Consistent marginals for the spin-½ Kitaev–Heisenberg bond-alternating chain with a field along z

Each cell n ∈ ℤ has spins aₙ and bₙ of length ½ (ħ = 1), and

H = Σₙ [aₙ·bₙ − 2 (aˣₙbˣₙ + bᶻₙaᶻₙ₊₁) + 2 bₙ·aₙ₊₁ − 1.5 (aᶻₙ + bᶻₙ)].

Bound the ground-state energy per cell, e, by requiring a cluster's density matrix to look translation invariant.

Gaps and percentages come from the printed, rounded numbers, unless stated otherwise.

On the consecutive sites a₁, b₁, a₂, b₂ (written a₁…b₂), sharing each term equally among its copies gives

K = (1/2) (a₁·b₁ + a₂·b₂) − aˣ₁bˣ₁ − aˣ₂bˣ₂ + 2 b₁·a₂ − 2 bᶻ₁aᶻ₂ − (3/4) (aᶻ₁ + aᶻ₂ + bᶻ₁ + bᶻ₂),

whose translates add up to H. The sectors of K begin at −1.414 for even parity of the number of steps down from all spins up and −(2 + √26)/4 ≈ −1.775 for odd. So e ≥ −1.775 (bounds are verified and rounded outwards). Averaged over translations, the true state has the same reduced density matrix (marginal) on a₁b₁ and a₂b₂, and minimizing ⟨K⟩ under that condition raises the bound to −1.414. To see what matters, each row below requires one more operator to have the same mean on all its copies in the cluster. Each was picked for its gain and simplicity, from up to 13 tried at that step.

operator | copies' means in the previous optimal density matrix | e ≥ | part of the full gain so far
aᶻₙ | 0.50, −0.005 | −1.505 | 75%
bᶻₙ | 0.02, 0.49 | −1.414 | 100%

The multipliers of these conditions add terms that cancel between translates. Rounded, they give the certificate

K′ = 0.5 a₁·b₁ + 0.5 a₂·b₂ − aˣ₁bˣ₁ − aˣ₂bˣ₂ + 2 b₁·a₂ − 2 bᶻ₁aᶻ₂ − 0.25 aᶻ₁ − 1.25 aᶻ₂ − 1.25 bᶻ₁ − 0.25 bᶻ₂.

The sectors of K′ begin at −1.414 for even parity and −1.354 for odd. The lowest is a root of 256λ⁴ − 128λ³ − 896λ² + 136λ + 599. So e ≥ −1.414.

On a₁…a₃, equal shares give −1.4311, and equal marginals on a₁b₁a₂ and a₂b₂a₃ give −1.3964.

operator | copies' means in the previous optimal density matrix | e ≥ | part of the full gain so far | lost if only this row is dropped (from unrounded values)
aᶻₙ | 0.44, 0.23, 0.31 | −1.4003 | 89% | 23%
aˣₙbˣₙ | 0.128, 0.103 | −1.3985 | 94% | 2%
aʸₙbʸₙ | −0.130, −0.113 | −1.3976 | 97% | 0.3%
bₙ·aₙ₊₁ | 0.005, −0.012 | −1.3973 | 97% | 2%
aₙ·bₙ | 0.181, 0.185 | −1.3967 | 99% | 2%

Rounded, the multipliers of these conditions give

K″ = 0.16 a₁·b₁ + 0.84 a₂·b₂ − 0.38 aˣ₁bˣ₁ − 1.62 aˣ₂bˣ₂ + 1.18 b₁·a₂ + 0.82 b₂·a₃ − bᶻ₁aᶻ₂ − bᶻ₂aᶻ₃ − 0.08 aᶻ₁ − 1.2 aᶻ₂ − 0.22 aᶻ₃ − 0.75 bᶻ₁ − 0.75 bᶻ₂ + 0.08 aʸ₁bʸ₁ − 0.08 aʸ₂bʸ₂.

The sectors of K″ begin at −1.397603 for even parity and −1.390 for odd. So e ≥ −1.3977. The last row's −1.3967 uses the multipliers before rounding, and the full −1.3964 uses all the conditions, in separate certificates.

Matrix-product states of bond dimension χ give e ≤ −1.368 (χ = 2), −1.3835 (χ = 4) and −1.3843 (χ = 8 to 32). The best product state found has −1.3125, so the correlation energy is about 0.0718. The table's three lower bounds impose no condition, equal means for the terms of H, and equal marginals. The gap from the third to −1.3843 is given relative to the correlation energy.

best cluster tried of each length | states | no condition | terms of H | marginals | gap | time
a₁b₁a₂ | 8 | −1.428 | −1.414 | −1.414 | 41% | 0.2 s
a₁…b₂ | 16 | −1.775 | −1.414 | −1.414 | 41% | 0.01 s
a₁…a₃ | 32 | −1.4311 | −1.3966 | −1.3964 | 17% | 0.02 s
b₁…a₄ | 64 | −1.432 | −1.3889 | −1.3882 | 5.4% | 0.03 s
a₁…a₄ | 128 | −1.424 | −1.3885 | −1.3880 | 5.2% | 0.07 s
a₁…b₄ | 256 | −1.475 | −1.3885 | −1.3880 | 5.2% | 0.8 s

Hence −1.3880 ≤ e ≤ −1.3843. The lower bound comes from the marginals on a₁…a₄, by a separate certificate that is not printed. On a₁…b₄, operators outside H close 12% of the gap left at −1.3885.

uncertified mean | optimum on 4 spins | on 8 | trial state
aₙ·bₙ | 0.193 | 0.183 | 0.190
aˣₙbˣₙ | 0.125 | 0.106 | 0.104
bₙ·aₙ₊₁ | −0.019 | 0.012 | 0.033
bᶻₙaᶻₙ₊₁ | 0.115 | 0.129 | 0.139
aᶻₙ | 0.363 | 0.375 | 0.385
bᶻₙ | 0.363 | 0.375 | 0.385

The optimum has entropy under 0.01 bits on a₁…b₂ but 0.65 on a₁b₁, a drop that no translation-invariant state can have. On a₁…b₄ the drop is 0.72 bits.

With coefficient g on O = aᶻₙ + bᶻₙ, equal marginals within a₁…a₄ and freshly optimized trial states with χ ≤ 16 give:

g | e ≥ | e ≤ | product state | gap | ⟨O⟩ at the optimum | in the trial state
−0.375 | −1.0723 | −1.0700 | −0.7852 | 0.81% | 0.033 | 0.030
−0.75 | −1.0969 | −1.0925 | −0.8906 | 2.2% | 0.115 | 0.104
−1.5 | −1.3880 | −1.3843 | −1.3125 | 5.2% | 0.751 | 0.771
−2.25 | −2.063730 | −2.063665 | −2.000000 | 0.10% | 0.961 | 0.961
−3 | −2.794471 | −2.794465 | −2.750000 | 0.013% | 0.983 | 0.983